Sums of squares for a spin-½ chain of period two with XZX, XZZ and XZ terms

Each cell n ∈ ℤ has two spins ½, with Pauli matrices (Xₙ, Yₙ, Zₙ) and (X′ₙ, Y′ₙ, Z′ₙ), and

H = Σₙ [X′ₙZₙ₊₁X′ₙ₊₁ + 1.5 X′ₙZₙ₊₁Z′ₙ₊₁ − XₙZ′ₙXₙ₊₁ − X′ₙZₙ₊₁].

Bound the ground-state energy per cell, e, by writing H as a constant plus squares.

Bounds are rounded outwards (lower ones down, upper ones up). Gaps come from the printed numbers.

Term by term, e ≥ −4.5. Anticommuting terms do better, with a term shared among its translates where that helps: (−X′₁Z₂ − X₂Z′₂X₃)² = 2 and (0.75X′₁Z₂Z′₂ + X′₂Z₃X′₃ + 0.75X′₂Z₃Z′₃)² = 2.125, so e ≥ −√2 − √2.125 ≥ −2.872.

A square A†A has a nonnegative mean, and a Pauli string's lies in [−1, 1]. Write ≃ for equality once summed over translates.
A = 9 + 5Z′₁ − 2X₁X₂ + 7X′₁Z₂X′₂ + 5X′₁Z₂Z′₂ has A†A = 184 + 90Z′₁ − 36X₁X₂ − 20X₁Z′₁X₂ + 126X′₁Z₂X′₂ + 90X′₁Z₂Z′₂.
B = 12 − 4Z′₂ − 8X′₁Z₂ + 5X′₁Z₂Z′₂ − 8X₂Z′₂X₃ has B†B = 313 − 176Z′₂ − 232X′₁Z₂ + 64X₂X₃ + 184X′₁Z₂Z′₂ − 192X₂Z′₂X₃ ≃ 313 − 176Z′₁ − 232X′₁Z₂ + 64X₁X₂ − 192X₁Z′₁X₂ + 184X′₁Z₂Z′₂.
The summand of H is then ≃ 0.00794 A†A + 0.00427 B†B − 2.79747 + 0.03692 Z′₁ − 0.00936 X′₁Z₂ + 0.01256 X₁X₂ − 0.02136 X₁Z′₁X₂ − 0.00044 X′₁Z₂X′₂ − 0.00028 X′₁Z₂Z′₂, so e ≥ −2.87839, after subtracting the sizes of the leftover strings. That does no better than the anticommuting sets.

Matrix-product states of bond dimension χ give e ≤ −2.701 (χ = 2), −2.7303 (χ = 4) and −2.7305 (χ = 8 to 32). From its unrounded means, the best has ⟨A†A⟩ = 6.8 and ⟨B†B⟩ = 10.8. With their weights these contribute 0.054 + 0.046 = 0.100 to its excess of about 0.148 over −2.87839, and the leftover strings the rest. The best product state found has −2.3079, which puts the correlation energy at about 0.4226. Gaps to −2.7305 below are fractions of that.

A semidefinite program finds the best squares built from all strings, of limited length, in a window of sites (ordered 1, 1′, 2, …), with leftover terms of H bounded by their size:

most factors | most sites spanned | window | strings | e ≥ | gap | time
1 | 1 | 4 | 13 | −4.5 | 419% | 0.01 s
1 | 1 | 12 | 37 | −4.5 | 419% | 0.02 s
2 | 2 | 4 | 40 | −3.197 | 110% | 0.02 s
2 | 2 | 10 | 112 | −2.829 | 23% | 0.2 s
2 | 3 | 6 | 100 | −2.754 | 5.6% | 0.1 s
3 | 3 | 4 | 112 | −3.073 | 81% | 0.05 s
3 | 3 | 6 | 208 | −2.7368 | 1.5% | 0.7 s
2 | 3 | 10 | 184 | −2.747 | 3.9% | 0.9 s
3 | 4 | 6 | 397 | −2.7339 | 0.80% | 4 s

So −2.7339 ≤ e ≤ −2.7305. The lower bound comes from the row (3, 4, 6), by a separate certificate that is not printed. The row (2, 3, 6) falls from −2.754 to −2.786 when the squares may not use X′ₙ anywhere, −2.772 without ZₙZ′ₙ, −2.769 without Zₙ, −2.766 without X′ₙZ′ₙ₊₁, −2.763 without Z′ₙ, −2.761 without XₙXₙ₊₁, −2.760 without Y′ₙ and −2.759 without X′ₙZₙ₊₁. Other strings, which it uses no more than these, were not tested.

uncertified mean | best row's optimum | trial state
X′ₙZₙ₊₁X′ₙ₊₁ | −0.815 | −0.824
X′ₙZₙ₊₁Z′ₙ₊₁ | −0.377 | −0.374
XₙZ′ₙXₙ₊₁ | 0.677 | 0.673
X′ₙZₙ₊₁ | 0.677 | 0.673
Z′ₙ | −0.348 | −0.328
XₙXₙ₊₁ | −0.115 | −0.090